How much do the electrons of Pa⁴⁶⁺ repel?

Pa⁴⁶⁺ (rhodium-like protactinium) has 45 electrons and a fixed nucleus, with H = Σᵢ(−½∇ᵢ² − 91/rᵢ) + W (continuum, nonrelativistic, atomic units), where W sums 1/rᵢⱼ over 990 pairs. Bound ⟨W⟩ and ⟨Σ1/rᵢ⟩ in an exact ground state, of energy E.

Bounds are rounded outwards (lower ones down, upper ones up). The gap and percentages come from the printed numbers.

The Hartree–Fock determinant [Kr] 4d⁹ ²D gives E ≤ −23625. So for any number t, a lower bound L on H + tW gives, in the ground state, t⟨W⟩ ≥ L − E ≥ L + 23625. Smearing the 45 electrons to Gaussians of width s lowers their repulsion, and their difference from a screening charge (charges q shaped like exp(−r²/a²)) has a positive Coulomb energy. Dropping that square gives Onsager's inequality W ≥ Σᵢu(rᵢ) − D, with u(r) = maxₛ[Σq erf(r/√(a² + s²))/r − 1/(√(2π)s)] and D = ΣΣqq′/√(π(a² + a′²)). That leaves independent electrons, whose lowest levels we add up. At t = 0, (q, a) = (1.6, 0.016), (5.6, 0.044), (15.9, 0.11), (21.7, 0.28) gives D ≤ 5175.84 (the unrounded sum of self-energies near 63.8, 284, 917, 671 and cross terms near 216, 258, 140, 848, 484, 1294). At a few radii, with one term for each Gaussian and the smeared electron's self-energy last, adding the terms as rounded:

r | best s | u(r) | screened charge 91 − ru
0.01 | 0.012 | 83 + 136 + 162 + 87 − 33 = 435 | 86.7
0.02 | 0.014 | 65 + 129 + 160 + 87 − 28 = 413 | 82.7
0.05 | 0.023 | 31.6 + 94.7 + 149.7 + 86.2 − 17.3 = 344.9 | 73.8
0.1 | 0.037 | 16.0 + 55.2 + 123.5 + 83.2 − 10.8 = 267.1 | 64.3
0.2 | 0.066 | 8.0 + 28.0 + 77.3 + 73.2 − 6.0 = 180.5 | 54.9
0.5 | 0.17 | 3.20 + 11.20 + 31.78 + 42.06 − 2.35 = 85.89 | 48.1
1 | 0.42 | 1.60 + 5.60 + 15.88 + 21.59 − 0.95 = 43.72 | 47.3

Lower bounds on the filled levels of −½∇² − 91/r + u are 1s² −3720.59, 2s² −716.16, 2p⁶ −697.19, 3s² −239.65, 3p⁶ −230.35, 3d¹⁰ −212.69, 4s² −109.46, 4p⁶ −105.11, 4d⁹ −97.12, so E ≥ −18768.60 − 5175.84 ≥ −23945. That gap, 320 or 1.4% of the upper bound's size, gets divided by t, so t can't be small, while a large t distorts the atom.

The ground state's kinetic energy is |E| (virial theorem), so rescaling it gives the sharper 2|E| − t⟨W⟩ ≤ 2√(|E||L|). As |E| − √(|E||L|) grows with |E| here, 23625 may stand for |E|. The table shows both versions.

t | L | ⟨W⟩, plain | ⟨W⟩, rescaled
−1 | −29243 | ≤ 5618 | ≤ 5319
−0.95 | −28954 | ≤ 5610 | ≤ 5325
−0.7 | −27544 | ≤ 5599 | ≤ 5384
−0.5 | −26463 | ≤ 5676 | ≤ 5516
−0.3 | −25424 | ≤ 5997 | ≤ 5887
−0.15 | −24672 | ≤ 6980 | ≤ 6905
0.15 | −23242 | ≥ 2553 | ≥ 2563
0.3 | −22565 | ≥ 3533 | ≥ 3573
0.5 | −21701 | ≥ 3848 | ≥ 3929
0.7 | −20885 | ≥ 3914 | ≥ 4034
1 | −19757 | ≥ 3868 | ≥ 4040
1.5 | −18227 | ≥ 3598 | ≥ 3831

At t = −1, the repulsion is gone, and L = −91²(2/2 + 8/8 + 18/18 + 17/32). Hence ⟨W⟩ ≤ 2(23625 − √(23625 × 29243))/(−1) ≤ 5319.

At t = 1, with u and D multiplied by 2, (q, a) = (1.9, 0.017), (6.7, 0.052), (17.6, 0.15), (18.4, 0.5) gives 2D ≤ 7858.61 (the unrounded sum of self-energies near 169, 689, 1648, 540 and cross terms near 525, 500, 158, 1676, 553, 1400) and, per electron, the lower bounds 1s² −3418.35, 2s² −495.70, 2p⁶ −463.52, 3s² −91.65, 3p⁶ −78.26, 3d¹⁰ −52.74, 4s² −13.77, 4p⁶ −9.51, 4d⁹ −2.70, so H + tW ≥ −11898.38 − 7858.61 ≥ −19757. Hence ⟨W⟩ ≥ 2(23625 − √(23625 × 19757))/1 ≥ 4040.

So 4040 ≤ ⟨W⟩ ≤ 5319, around the determinant's 5026. The width is 25% of that value and 4.0 times the energy gap, and rescaling removed 24% of the plain interval. The virial theorem also gives 91⟨Σ1/rᵢ⟩ = ⟨W⟩ + 2|E|, so ⟨Σ1/rᵢ⟩ is between (4040 + 47250)/91 ≥ 563 and (5319 + 47890)/91 ≤ 585. The determinant has 2 × 90.4 + 2 × 21.5 + 6 × 21.5 + 2 × 8.5 + 6 × 8.5 + 10 × 8.4 + 2 × 4.2 + 6 × 4.1 + 9 × 4.0 ≈ 574, subshell by subshell. The ratio of repulsion to nuclear attraction, ⟨W⟩/(⟨W⟩ + 2|E|), lies between 0.077 and 0.102.